Sharing out the kinetic energy in He₄H₂⁹⁺ as a piece of the simple cubic lattice

Nuclei 1–6, of charges 2, 2, 1, 1, 2, 2, are fixed at (0,0,0), (0,1,0), (1,1,0), (1,1,1), (2,1,1) and (2,2,1), in units of 0.6. An electron in ℝ³, at distances r₁, …, r₆ from them, has H = −½Δ − 2/r₁ − 2/r₂ − 1/r₃ − 1/r₄ − 2/r₅ − 2/r₆ in atomic units. How well do fragments of fewer than 6 nuclei bound its ground energy E from below?

Bounds are rounded outwards (lower ones down, upper ones up). Gaps, and the percentages of them closed, come from the printed bounds.

The point group Ci makes the sites within {1,6}, {2,5} and {3,4} equivalent. The distances are
site | to 1 | to 2 | to 3 | to 4 | to 5 | to 6
1 | 0 | 0.6 | 0.849 | 1.04 | 1.47 | 1.8
2 | 0.6 | 0 | 0.6 | 0.849 | 1.34 | 1.47
3 | 0.849 | 0.6 | 0 | 0.6 | 0.849 | 1.04

If H is an average of Hamiltonians with charges on fewer sites, E is at least the average of their ground energies, since H's ground state is a trial state for each of these fragments. If each fragment's weight is shared among its images under Ci, it's enough to match the total charges 4 on {1,6}, 4 on {2,5} and 2 on {3,4}. Single atoms do best with charge 10 each and the weights 2/5, 2/5 and 1/5, which gives E ≥ −50. For more sites, a search with linear programs picks weights, and charges in steps of 0.5. Beyond pairs it skips some sets of sites, favouring the most spread out. Pairs are certified in spheroidal coordinates, larger fragments by Birman–Schwinger.

With nearest-neighbour pairs:
−½Δ − 5/r₁ − 5/r₂ (sites 0.6 apart) ≥ −22.78, weight 4/5
−½Δ − 5/r₃ − 5/r₄ (sites 0.6 apart) ≥ −22.78, weight 1/5
The charges add up: (4/5)(5) = 4 on {1,6}; (4/5)(5) = 4 on {2,5}; (1/5)(10) = 2 on {3,4}. So E ≥ −(4/5)(22.78) − (1/5)(22.78) ≥ −22.78.

With all pairs:
−½Δ − 5/r₁ − 5/r₄ (sites 1.04 apart) ≥ −17.85, weight 2/5
−½Δ − 5/r₁ − 5/r₆ (sites 1.8 apart) ≥ −15.31, weight 1/5
−½Δ − 5/r₂ − 5/r₅ (sites 1.34 apart) ≥ −16.41, weight 2/5
The charges add up: (2/5)(5) + (1/5)(10) = 4 on {1,6}; (2/5)(10) = 4 on {2,5}; (2/5)(5) = 2 on {3,4}. So E ≥ −(2/5)(17.85) − (1/5)(15.31) − (2/5)(16.41) ≥ −16.77.

With triples:
−½Δ − 2.5/r₁ − 3/r₂ − 4/r₅ (sites 0.6, 1.47, 1.34 apart) ≥ −12.39, weight 1/3
−½Δ − 3.5/r₁ − 3/r₃ − 3.5/r₅ (sites 0.849, 1.47, 0.849 apart) ≥ −13.65, weight 2/5
−½Δ − 4/r₁ − 3/r₃ − 4/r₅ ≥ −15.42, weight 1/15
−½Δ − 3.5/r₁ − 3/r₃ − 4/r₆ (sites 0.849, 1.8, 1.04 apart) ≥ −13.47, weight 1/5
The charges add up: (1/3)(2.5) + (2/5)(3.5) + (1/15)(4) + (1/5)(7.5) = 4 on {1,6}; (1/3)(7) + (2/5)(3.5) + (1/15)(4) = 4 on {2,5}; (2/5)(3) + (1/15)(3) + (1/5)(3) = 2 on {3,4}. So E ≥ −(1/3)(12.39) − (2/5)(13.65) − (1/15)(15.42) − (1/5)(13.47) ≥ −13.32.

With quadruples:
−½Δ − 2.5/r₁ − 2.5/r₂ − 2/r₄ − 3/r₅ (sites 0.6, 1.04, 1.47, 0.849, 1.34, 0.6 apart) ≥ −12.96, weight 1/2
−½Δ − 2.5/r₁ − 2.5/r₂ − 2.5/r₅ − 2.5/r₆ (sites 0.6, 1.47, 1.8, 1.34, 1.47, 0.6 apart) ≥ −11.58, weight 1/4
−½Δ − 3/r₁ − 2/r₃ − 2/r₄ − 3/r₆ (sites 0.849, 1.04, 1.8, 0.6, 1.04, 0.849 apart) ≥ −12.38, weight 1/4
The charges add up: (1/2)(2.5) + (1/4)(5) + (1/4)(6) = 4 on {1,6}; (1/2)(5.5) + (1/4)(5) = 4 on {2,5}; (1/2)(2) + (1/4)(4) = 2 on {3,4}. So E ≥ −(1/2)(12.96) − (1/4)(11.58) − (1/4)(12.38) ≥ −12.47.

All 6 nuclei together, with 10 Sturmian shells each, give −11.813 ≤ E ≤ −11.786 in 1.6 s. Gaps are measured from −11.786.
fragments | site sets tried | lower | gap/(−E) | previous gap closed | added time
atoms | 3 | −50 | 324% | – | –
nearest-neighbour pairs | 3 | −22.78 | 93% | 71% | 70 ms
all pairs | 9 | −16.77 | 42% | 55% | 0.3 s
triples | 8 | −13.32 | 13% | 69% | 11 s
quadruples | 8 | −12.47 | 5.8% | 55% | 17 s

By weight, the chosen pairs are 1.31 apart, against 0.970 over all 15 pairs. Searching again without one pair and its equivalents takes −16.77 to −17.17 for {1,4}, −17.06 for {2,5} and −16.83 for {1,6}. The pair bound lets each fragment choose its own state, with these uncertified moments:
state | ⟨−½Δ⟩ | ⟨1/r⟩ at 1,6 | ⟨1/r⟩ at 2,5 | ⟨1/r⟩ at 3,4
{1,4}, charges 5, 5 | 11.1 | 2.90 | – | 2.90
{1,6}, charges 5, 5 | 12.3 | 2.76 | – | –
{2,5}, charges 5, 5 | 11.8 | – | 2.82 | –
all 6 | 3.2 | 1.26 | 1.59 | 1.80
On average they pay 11.6 of kinetic energy for 28.4 of attraction, where the real state pays 3.2 for 15.0.

The nuclei repel by at least 45.59, so the −22.78 from nearest-neighbour pairs, unlike the atoms' bound, puts this geometry above −2, the energy of He⁺ and 5 distant bare nuclei.